The cost of spin 21/2 in Hg⁵¹⁺

In atomic units and in the continuum, 29 electrons around a fixed charge 80 have H = Σ (pᵢ²/2 − 80/rᵢ) + Σ 1/rᵢⱼ, with 406 pairs. E is the lowest energy, and E′ the lowest with 25 spins up and 4 down (total spin at least 21/2). Bound Δ = E′ − E.

Final and intermediate bounds are rounded outwards (lower ones down, upper ones up), with their coefficients rounded in the safe direction. Percentages come from the printed numbers.

1. Bare shells. Each spin has n² places at −3200/n². Freely filled, the shells hold 2, 8, 18, 1. At spin 21/2 they hold 1, 4, 9, 11 up and 1, 3 down. Without repulsion,
E ≥ −3200·(2 + 8/4 + 18/9 + 1/16) = −19400,
E′ ≥ −3200·(2 + 7/4 + 9/9 + 11/16) = −17400.

2. Screened shells. Let v = δ/(e^(δr) − 1). Lowering the centrifugal 1/r² to v² + δv makes −80v solvable (Eckart), with levels −(80/n − nδ/2)²/2 for all ℓ < n. Once n²δ ≥ 160 a level counts as 0, which is higher. The two fillings give at least
S = −(80 − δ/2)² − 4(40 − δ)² − 9(80/3 − 3δ/2)² = −19200 + 1120δ − 49δ²/2, if δ ≥ 10, which unbinds n = 4 and leaves 1 of the 29 at zero energy;
S′ = −(80 − δ/2)² − (7/2)(40 − δ)² − (9/2)(80/3 − 3δ/2)² − (11/2)(20 − 2δ)² = −17400 + 1160δ − 287δ²/8.
A cloud with potential Q(1/r − v) turns p²/2 − 80/r into Q/80 of the screened operator plus 1 − Q/80 of the bare one, and each is filled separately.

3. Onsager's inequality. The kernel (1 − e^(−μr))/r < 1/r is positive definite, and completing its square about a potential u(r)/r with u(0) = 0 gives Σ 1/rᵢⱼ ≥ Σ u(rᵢ)/rᵢ − ½∫(u′² + u″²/μ²)dr − 29μ/2. For u = Q(1 − rv) the integral term is Q²(δ + δ³/(5μ²))(15 − π²)/36, and (15 − π²)/36 < 1/7. Here and below, the rows show each energy's best Q from a scan of integers, and one other.
Q = 29, μ = 1.5δ: E ≥ (29/80)S − (51/80)·19400 − (841/7 + 841/(35·1.5²) + 29·1.5/2)δ ≥ −19328 + 253.4δ − 8.882δ², at least −17522 for δ = 14.
Q = 32, μ = 1.6δ: E ≥ (2/5)S − (3/5)·19400 − (1024/7 + 1024/(35·1.6²) + 29·1.6/2)δ ≥ −19320 + 267.0δ − 9.8δ², at least −17503 for δ = 14.
Q = 29, μ = 1.5δ: E′ ≥ (29/80)S′ − (51/80)·17400 − (841/7 + 841/(35·1.5²) + 29·1.5/2)δ ≥ −17400 + 267.9δ − 13.01δ², at least −16022 for δ = 10.
Q = 33, μ = 1.6δ: E′ ≥ (33/80)S′ − (47/80)·17400 − (1089/7 + 1089/(35·1.6²) + 29·1.6/2)δ ≥ −17400 + 287.5δ − 14.80δ², at least −16004 for δ = 9.7.

4. Trial states. For this bound, take the fillings 1s² 2p⁶ 2s² 3d¹⁰ 3s² 3p⁶ 4s¹ and 1s² 2p⁶ 2s¹ 3d⁵ 3s¹ 3p³ 4f⁷ 4s¹ 4p³, which needn't be the atom's own. Average over determinants and drop exchange. By Newton's theorem each pair repels by at most ⟨1/r⟩ of its later member, so each subshell sees a point charge Z* and can be hydrogenic. Within a nodeless one there is a further factor 1 − C(4n, 2n)/16ⁿ, at most 5/8 for 1s, 0.73 for 2p, 0.78 for 3d and 0.81 for 4f. Some combination of hydrogenic 2p, 3p and 4p is orthogonal to the 2p and 3p already chosen, and serves as 4p with energy at most −Z*²/32; likewise for 2s, 3s, 3p and 4s.
1s²: Z* = 80 − 5/16 = 79.6875, energy −2·79.6875²/2 ≤ −6350
2p⁶: Z* = 80 − 2 − 2.5·0.73 = 76.175, energy −6·76.175²/8 ≤ −4351
2s²: Z* = 80 − 8 − 0.5 = 71.5, energy −2·71.5²/8 ≤ −1278
3d¹⁰: Z* = 80 − 10 − 4.5·0.78 = 66.49, energy −10·66.49²/18 ≤ −2456
3s²: Z* = 80 − 20 − 0.5 = 59.5, energy −2·59.5²/18 ≤ −393
3p⁶: Z* = 80 − 22 − 2.5 = 55.5, energy −6·55.5²/18 ≤ −1026
4s¹: Z* = 80 − 28 = 52, energy −52²/32 ≤ −84
The sum gives E ≤ −15938.
1s²: Z* = 80 − 5/16 = 79.6875, energy −2·79.6875²/2 ≤ −6350
2p⁶: Z* = 80 − 2 − 2.5·0.73 = 76.175, energy −6·76.175²/8 ≤ −4351
2s¹ (1↑, 0↓): Z* = 80 − 8 = 72, energy −72²/8 = −648
3d⁵ (5↑, 0↓): Z* = 80 − 9 − 2·0.78 = 69.44, energy −5·69.44²/18 ≤ −1339
3s¹ (1↑, 0↓): Z* = 80 − 14 = 66, energy −66²/18 = −242
3p³ (3↑, 0↓): Z* = 80 − 15 − 1 = 64, energy −3·64²/18 ≤ −682
4f⁷ (7↑, 0↓): Z* = 80 − 18 − 3·0.81 = 59.57, energy −7·59.57²/32 ≤ −776
4s¹ (1↑, 0↓): Z* = 80 − 25 = 55, energy −55²/32 ≤ −94
4p³ (3↑, 0↓): Z* = 80 − 26 − 1 = 53, energy −3·53²/32 ≤ −263
The sum gives E′ ≤ −14745.

Result: Δ ≥ 15938 − 16004 = −66 and Δ ≤ 17503 − 14745 = 2758. The first says less than the trivial Δ ≥ 0, so these bounds don't exclude spin 21/2 from the ground state. The interval from 0 to 2758 is 138% as wide as the bare value of Δ, which step 1 puts at 19400 − 17400 = 2000. A numerical mean field gives −16474 and −15126, so Δ ≈ 1348 (uncertified).

Second case. E is the lowest energy, and E′ the lowest with 24 spins up and 5 down (total spin at least 19/2).

1. Bare shells. Each spin has n² places at −3200/n². Freely filled, the shells hold 2, 8, 18, 1. At spin 19/2 they hold 1, 4, 9, 10 up and 1, 4 down. Without repulsion,
E ≥ −3200·(2 + 8/4 + 18/9 + 1/16) = −19400,
E′ ≥ −3200·(2 + 8/4 + 9/9 + 10/16) = −18000.

2. Screened shells. The two fillings give at least
S = −(80 − δ/2)² − 4(40 − δ)² − 9(80/3 − 3δ/2)² = −19200 + 1120δ − 49δ²/2, if δ ≥ 10, which unbinds n = 4 and leaves 1 of the 29 at zero energy;
S′ = −(80 − δ/2)² − 4(40 − δ)² − (9/2)(80/3 − 3δ/2)² = −16000 + 760δ − 115δ²/8, if δ ≥ 10, which unbinds n = 4 and leaves 10 of the 29 at zero energy.

3. Onsager's inequality. The kernel (1 − e^(−μr))/r < 1/r is positive definite, and completing its square about a potential u(r)/r with u(0) = 0 gives Σ 1/rᵢⱼ ≥ Σ u(rᵢ)/rᵢ − ½∫(u′² + u″²/μ²)dr − 29μ/2.
Q = 29, μ = 1.5δ: E ≥ (29/80)S − (51/80)·19400 − (841/7 + 841/(35·1.5²) + 29·1.5/2)δ ≥ −19328 + 253.4δ − 8.882δ², at least −17522 for δ = 14.
Q = 32, μ = 1.6δ: E ≥ (2/5)S − (3/5)·19400 − (1024/7 + 1024/(35·1.6²) + 29·1.6/2)δ ≥ −19320 + 267.0δ − 9.8δ², at least −17503 for δ = 14.
Q = 29, μ = 1.5δ: E′ ≥ (29/80)S′ − (51/80)·18000 − (841/7 + 841/(35·1.5²) + 29·1.5/2)δ ≥ −17275 + 122.9δ − 5.211δ², at least −16551 for δ = 12.
Q = 32, μ = 1.6δ: E′ ≥ (2/5)S′ − (3/5)·18000 − (1024/7 + 1024/(35·1.6²) + 29·1.6/2)δ ≥ −17200 + 123.0δ − 5.75δ², at least −16543 for δ = 11.

4. Trial states.
1s²: Z* = 80 − 5/16 = 79.6875, energy −2·79.6875²/2 ≤ −6350
2p⁶: Z* = 80 − 2 − 2.5·0.73 = 76.175, energy −6·76.175²/8 ≤ −4351
2s²: Z* = 80 − 8 − 0.5 = 71.5, energy −2·71.5²/8 ≤ −1278
3d¹⁰: Z* = 80 − 10 − 4.5·0.78 = 66.49, energy −10·66.49²/18 ≤ −2456
3s²: Z* = 80 − 20 − 0.5 = 59.5, energy −2·59.5²/18 ≤ −393
3p⁶: Z* = 80 − 22 − 2.5 = 55.5, energy −6·55.5²/18 ≤ −1026
4s¹: Z* = 80 − 28 = 52, energy −52²/32 ≤ −84
The sum gives E ≤ −15938.
1s²: Z* = 80 − 5/16 = 79.6875, energy −2·79.6875²/2 ≤ −6350
2p⁶: Z* = 80 − 2 − 2.5·0.73 = 76.175, energy −6·76.175²/8 ≤ −4351
2s²: Z* = 80 − 8 − 0.5 = 71.5, energy −2·71.5²/8 ≤ −1278
3d⁵ (5↑, 0↓): Z* = 80 − 10 − 2·0.78 = 68.44, energy −5·68.44²/18 ≤ −1301
3s¹ (1↑, 0↓): Z* = 80 − 15 = 65, energy −65²/18 ≤ −234
3p³ (3↑, 0↓): Z* = 80 − 16 − 1 = 63, energy −3·63²/18 ≤ −661
4f⁷ (7↑, 0↓): Z* = 80 − 19 − 3·0.81 = 58.57, energy −7·58.57²/32 ≤ −750
4s¹ (1↑, 0↓): Z* = 80 − 26 = 54, energy −54²/32 ≤ −91
4p² (2↑, 0↓): Z* = 80 − 27 − 0.5 = 52.5, energy −2·52.5²/32 ≤ −172
The sum gives E′ ≤ −15188.

Result: Δ ≥ 15938 − 16543 = −605 and Δ ≤ 17503 − 15188 = 2315. The first says less than the trivial Δ ≥ 0, so these bounds don't exclude spin 19/2 from the ground state. The interval from 0 to 2315 is 165% as wide as the bare value of Δ, which step 1 puts at 19400 − 18000 = 1400. A numerical mean field gives −16474 and −15603, so Δ ≈ 871 (uncertified).